Spin-3/2 Ising model on the stacked kagome lattice, with J₁, J₁′ and D

The infinite stacked kagome lattice consists of the integer points (x, y, z) with x and y not both even, with metric R² = x² + xy + y² + z². Each site has a doubled spin S = ±1 or ±3, and H = Σ J SᵢSⱼ + Σ D Sᵢ², counting each pair once, with couplings labelled by symmetry class.

class | R² | example | pairs per site
1 | 1 | (1,0,0) to (0,1,0), Δz = 0 | 2
1′ | 1 | (1,0,0) to (1,0,1), Δz = ±1 | 1

Bound the ground-state energy per site, E₀, for (J₁, J₁′, D) = (3, −1, 3), (6, −2, 1) and (3, 1, −1).

With spatial averages Q = ⟨S²⟩ and C = ⟨SᵢSⱼ⟩, the energy per site is E = 2J₁C₁ + J₁′C₁′ + DQ. An inequality that holds in every state of a small cluster can be averaged over all the cluster's symmetry images. That makes it a linear constraint on these moments in any configuration, periodic or not. Below, a, b, c, … are the values on a cluster's sites, in order, and brackets give the classes of their pairs. Each step adds a constraint that the last optimum violates, and minimizes E again. The steps were picked from a wider search, with the final certificate known.

For (3, −1, 3), E = 3Q + 6C₁ − C₁′. Term by term, E ≥ −60 at the moments (Q, C₁, C₁′) = (1, −9, 9).
On the pair a (1,0,0), b (0,1,0) [in class 1], ⟨(a+b)²⟩ = 2Q + 2C₁, so L₁ = Q + C₁ ≥ 0. It was −8 at the last optimum; now linear programming gives E ≥ −36 at (9, −9, 9).
On the equilateral triangle a (1,0,0), b (0,1,0), c (1,1,0) [all pairs in class 1], ⟨(a+b+c)²⟩ = 3Q + 6C₁ ≥ 1, as the sum is odd, so L₂ = −1 + 3Q + 6C₁ ≥ 0. It was −28; now E ≥ −8 at (1, −1/3, 9).
On (1,0,0), (1,0,1) [in class 1′], ⟨(a−b)²⟩ = 2Q − 2C₁′, so L₃ = Q − C₁′ ≥ 0. It was −8, but (9, −13/3, 9) still reaches −8.
On the sites of L₂, ab + ac + bc ≥ −9 in all 4³ states, so L₄ = 3 + C₁ ≥ 0. It was −4/3; now E ≥ −16/3 at (19/3, −3, 19/3).
The certificate is E + 16/3 = (2/3)L₂ + L₃ + 2L₄, in which no term is negative. From above, a search of periodic cells suggests S = −3 at (1,1,0); S = +3 at (1,0,0); otherwise S = +1, with periods (0,0,1), (2,0,0), (0,2,0) (3-site cell). Per cell SᵢSⱼ sums to −18 over 6 and 19 over 3 pairs, which matches the optimum, so E₀ = −16/3.
Relative to the ordering energy (a uniformly random configuration’s energy minus this one’s), 15 + 16/3 = 61/3, the gap went 269%, 151%, 13%, 13%, 0, and dropping one constraint reopens it to 33% (L₂), 13% (L₃) or 13% (L₄). For general couplings the multipliers are (J₁′ + D)/3 on L₂, −J₁′ on L₃ and 2J₁ − 2J₁′ − 2D on L₄. Varying J₁′ alone, the proof holds for −3 ≤ J₁′ ≤ 0. Below −3 the structure is beaten by S = +3 where x ≡ 0 mod 2; otherwise S = −3 (3-site cell), with moments (9, −3, 9). Above 0 it is beaten by S = −1 at (1,0,0); S = +1 at (1,0,1); S = −3 at (0,1,0), (1,1,1); otherwise S = +3, with periods (2,0,0), (0,2,0), (0,0,2) (6-site cell), with moments (19/3, −3, −19/3).

For (6, −2, 1), E = Q + 12C₁ − 2C₁′. With L₁ to L₄, E ≥ −45 at (9, −3, 9).
The certificate is E + 45 = L₃ + 12L₄ + (9 − C₁′). Take S = +3 where x ≡ 0 mod 2; otherwise S = −3 (3-site cell). Per cell SᵢSⱼ sums to −18 over 6 and 27 over 3 pairs, which matches the optimum, so E₀ = −45.
Relative to the ordering energy, 5 + 45 = 50, dropping one constraint reopens the gap to 5.3% (L₃) or 32% (L₄). As Q = 9 + L₃ − (9 − C₁′), and Q ≤ 9 always, any configuration within ε of E₀ has 9 − ε ≤ Q ≤ 9.

For (3, 1, −1), E = −Q + 6C₁ + C₁′. With L₁ to L₄, E ≥ −36 at (9, −3, −9).
The certificate is E + 36 = 6L₄ + (9 − Q) + (9 + C₁′). Take S = −3 where x + z ≡ 0 mod 2; otherwise S = +3 (6-site cell). Per cell SᵢSⱼ sums to −36 over 12 and −54 over 6 pairs, which matches the optimum, so E₀ = −36.
Relative to the ordering energy, −5 + 36 = 31, dropping one constraint reopens the gap to 26% (L₄). The simpler choice of S = −3 at (1,1,0); S = +3 at (1,0,0); otherwise S = +1, with periods (0,0,1), (2,0,0), (0,2,0) (3-site cell) has moments (19/3, −3, 19/3), so the certificate's nonzero terms are 9 − Q = 8/3 and 9 + C₁′ = 46/3, and it lies 8/3 + 46/3 = 18 above the lower bound.

The searches whose results were kept took 0.2 s.